The magnetization curve of a spin-(1, ½, ½, ½) Heisenberg strip with four sites, one square and one pendant spin per cell

Each cell n ∈ ℤ has spins aₙ, bₙ, cₙ and dₙ of lengths 1, ½, ½ and ½ (ħ = 1), and

H = H₀ − h Sᶻ_total, with H₀ = Σₙ [aₙ·bₙ + 2 (aₙ·cₙ + aₙ·dₙ + cₙ·aₙ₊₁ + dₙ·aₙ₊₁)].

Bound M, the ground state's Sᶻ per cell, for h ≥ 0.

Bounds on energies, M and h are rounded outwards (lower ones down, upper ones up). Widths come from the printed bounds.

Let e(h) be the ground-state energy per cell. At h = 2.25, the translates of

K = a₁·b₁ + 2 a₁·c₁ + 2 a₁·d₁ + 2 c₁·a₂ + 2 d₁·a₂ − 1.5 aᶻ₁ − 0.75 aᶻ₂ − 2.25 bᶻ₁ − 2.25 cᶻ₁ − 2.25 dᶻ₁

add up to H. The lowest sectors of K begin at −7.310 for total Sᶻ = −½ (18 states), −7.623 for ½ (18), −7.6304 for 3/2 (12) and −5.429 for 5/2 (5). So e(2.25) ≥ −7.631.

Below, L ≤ e comes in the same way from clusters of up to ten spins, with optimized weights. These are separate certificates, which are not printed, and L(2.25) = −7.33 improves on the bound from K. A matrix-product state with ⟨H₀⟩ ≤ ε and magnetization m (both rounded safely) gives e ≤ U = ε − hm, rounded up. Reversing all spins shows that M ≥ 0 for h > 0. A ground state at h is a trial state at h′, so (h′ − h)M ≤ U(h) − L(h′), and the best h′ on each side gives the last column. A cluster certificate proves M = 2.5 for h > 8.295.

h | ε | m | U | L | proved M
0 | −6.0049 | 0.5 | −6.0049 | −6.255 | within ±0.57
0.75 | −6.0049 | 0.5 | −6.3799 | −6.494 | 0.16 to 0.64
1.5 | −6.0049 | 0.5 | −6.7549 | −6.856 | 0.34 to 0.77
2.25 | −5.6514 | 0.6718 | −7.1629 | −7.33 | 0.44 to 1.01
3 | −5.0545 | 0.9007 | −7.7566 | −7.919 | 0.60 to 1.20
3.75 | −4.3897 | 1.0979 | −8.5068 | −8.679 | 0.78 to 1.39
4.5 | −3.5888 | 1.292 | −9.4028 | −9.546 | 0.98 to 1.57
5.25 | −2.6181 | 1.491 | −10.4458 | −10.585 | 1.19 to 1.75
6 | −1.493 | 1.691 | −11.639 | −11.755 | 1.40 to 1.92
6.75 | −0.2591 | 1.8847 | −12.9808 | −13.079 | 1.63 to 2.08
7.5 | 1.1566 | 2.0831 | −14.4666 | −14.539 | 1.85 to 2.24
8.25 | 3.7503 | 2.4094 | −16.1272 | −16.142 | 2.11 to 2.498
9 | 4.5 | 2.5 | −18 | −18 | 2.5

The trial states stay at m ≈ 1/2 (1/5 of saturation) from h = 0 to 1.5, but with U − L up to 0.2501 there, M is held only loosely. The trial state at h = 0 has, averaged over n, ⟨aᶻₙ⟩ = −0.589, ⟨bᶻₙ⟩ = 0.448, ⟨cᶻₙ⟩ = 0.321, ⟨dᶻₙ⟩ = 0.321, ⟨aₙ·bₙ⟩ = −0.598, ⟨aₙ·cₙ⟩ = −0.676, ⟨aₙ·dₙ⟩ = −0.676, ⟨cₙ·aₙ₊₁⟩ = −0.676 and ⟨dₙ·aₙ₊₁⟩ = −0.676.

At h = 0.75, the rows 0 and 2.25 give (−6.255 + 6.3799)/0.75 ≤ M ≤ (−6.3799 + 7.33)/1.5. That interval depends on the cluster (a run of sites in the order a₁, b₁, c₁, d₁, a₂, …) as follows. The row a₁…a₂ beats the −7.631 of K on the same cluster, because K has simple weights in place of the optimal ones.

best of up to three clusters of each length, by the sum of both L | L(0) | L(2.25) | M(0.75) | width, as a part of saturation | time
a₁…a₂ | −6.84 | −7.629 | 0 to 0.84 | 34% | 0.03 s
d₁…a₃ | −6.794 | −7.618 | 0 to 0.83 | 33% | 0.07 s
c₁…a₃ | −6.366 | −7.469 | 0.01 to 0.73 | 29% | 0.1 s
a₁…d₂ | −6.345 | −7.461 | 0.04 to 0.73 | 28% | 0.2 s
c₁…c₃ | −6.28 | −7.459 | 0.13 to 0.72 | 24% | 0.4 s
first table (up to 10 spins) | −6.255 | −7.33 | 0.16 to 0.64 | 19% | 1 s

The rounded table can't prove an exactly flat plateau, but it limits how wide one can be. A state of magnetization M has ⟨H₀⟩ ≥ L + hM for every row of the first table. To be a ground state it must lie at or below every trial energy, which is possible only between the fields listed here for chosen values of M.

M | ⟨H₀⟩ ≥ | lowest h | highest h
1/2 | −6.106 | 0 | (−5.0545 + 6.106)/(0.9007 − 0.5) ≤ 2.63
3/2 | −2.71 | (−2.71 + 3.5888)/(1.5 − 1.292) ≥ 4.22 | (−0.2591 + 2.71)/(1.8847 − 1.5) ≤ 6.38